Making a bootstrap see the offset charge of a loop of three Josephson junctions

Superconducting islands 1 and 2 and the ground, 0, are joined by the junctions 1–0, 1–2 (flux phase π) and 2–0. A junction of the default area, 1, has capacitance C and Josephson energy 2, in units of e²/2C. A further capacitance 0.5C joins 1–2. H = 4(n − g)ᵀc⁻¹(n − g) + V, where c is the capacitance matrix in units of C, nⱼ = −i ∂/∂φⱼ counts Cooper pairs, with no cut-off, the offset charges are g = (0.3, 0.75), and
  V = −2 cos φ₁ − 2 cos φ₂ + 2 cos(φ₁ − φ₂).
Bound the ground energy E₀.

Bounds, including those on the charging energy, ε and the shift, are rounded outwards (lower ones down, upper ones up). Gaps and percentages come from the printed numbers.

Here c = [2.5, −1.5; −1.5, 2.5], so the charging energy at g = 0 is 2.5n₁² + 3n₁n₂ + 2.5n₂². With the offsets it is 2.5n₁² + 3n₁n₂ + 2.5n₂² − 3.75n₁ − 4.65n₂ + 2.30625. With uⱼ = exp(iφⱼ), n − g has the same commutators as n, so squares alone can't prove more than the ground energy at g = 0. But charges are integers, which makes each of these products P nonnegative:
  n₁(n₁ − 1), n₂(n₂ − 1), (n₁ + n₂ − 1)(n₁ + n₂ − 2), (n₁ − n₂)(n₁ − n₂ + 1)

Subtracting
  0.3n₁(n₁ − 1)
leaves the charging energy 2.2n₁² + 3n₁n₂ + 2.5n₂² − 3.45n₁ − 4.65n₂ + 2.30625, which is at least 0.0602 for all real n. Its offset can only raise the energy, so E₀ ≥ 0.0602 + min ε, where ε is the local energy of any exp F under 2.2n₁² + 3n₁n₂ + 2.5n₂² + V. Take
  F = 0.48 cos φ₁ + 0.46 cos φ₂ − 0.53 cos(φ₁ − φ₂)
  ∂₁F = −0.48 sin φ₁ + 0.53 sin(φ₁ − φ₂)
  ∂₂F = −0.46 sin φ₂ − 0.53 sin(φ₁ − φ₂)
  ε = −0.756705 − 0.7002 cos φ₁ − 0.67192 cos φ₂ + 0.25344 cos 2φ₁ + 0.3312 cos(φ₁ + φ₂) + 0.7678 cos(φ₁ − φ₂) + 0.2645 cos 2φ₂ − 0.17808 cos(2φ₁ − φ₂) − 0.2438 cos(φ₁ − 2φ₂) + 0.238765 cos(2φ₁ − 2φ₂)
A sum of squares proves ε ≥ −1.52, so E₀ ≥ −1.4598. On the charge states (−1, 2), (0, 1), (0, 2), (1, 0), (1, 1),
  H = [3.25625, 1, −1, 0, 0; 1, 0.15625, −1, 1, −1; −1, −1, 3.00625, 0, 1; 0, 1, 0, 1.05625, −1; 0, −1, 1, −1, 1.90625],
and the vector (−0.2, 1, 0.17, −0.46, 0.13) gives E₀ ≤ −0.81.

Level L imposes ⟨O†O⟩ ≥ 0 on products of up to L of V's exponentials, or up to L − 1 and one charge, and ⟨O†PO⟩ ≥ 0 on products of up to L − 1. The duals are checked exactly. The gap is the distance to the best upper bound, relative to the shift E₀(g) − E₀(0) ≈ 0.0995.

L | free moments | lower bound without P | with P | gap | seconds
1 | 20 | −1.575 | −1.566 | 4.6 | 0.03
2 | 98 | −1.21631 | −1.13050 | 0.26 | 0.4
3 | 248 | −1.2052 | −1.1064 | 0.014 | 9

A trial state with all |nⱼ| ≤ 15 gives E₀ ≤ −1.1050. At g = 0, the last bound without P and a similar trial state put E₀(0) in [−1.2052, −1.2045], so the shift lies in [0.0981, 0.1002]. At level 2 the heaviest term with P is about 0.65 O†PO, with P = n₁(n₁ − 1) and O ≈ 1 − 0.1u₁ + 0.1u₂ + 0.2u₂⁻¹ − 0.2u₁⁻¹ + 0.1u₁u₂⁻¹ + 0.2u₁⁻¹u₂, rounded to tenths and without any smaller terms.

kept at level 2 (selected cases) | lower bound | part of the full gain
no P | −1.21631 | 0%
only ⟨P⟩ ≥ 0 | −1.21202 | 5.0%
only single islands' P | −1.13050 | 100%
only P = n₁(n₁ − 1) | −1.13596 | 93.6%
only P = n₂(n₂ − 1) | −1.16104 | 64.4%
only P = (n₁ + n₂ − 1)(n₁ + n₂ − 2) | −1.21462 | 2.0%
everything | −1.13050 | 100%

The last optimum without P has ⟨n⟩ = g, and its least ⟨P⟩ is ⟨n₁(n₁ − 1)⟩ = −0.042, which no integer charge allows.

As the first offset varies, with the products P shifted to follow it:

g₁ | E₀, from level 2 and a trial state
0 | [−1.119, −1.092]
0.2 | [−1.159, −1.134]
0.4 | [−1.074, −1.041]
0.6 | [−0.906, −0.827]
0.8 | [−0.975, −0.925]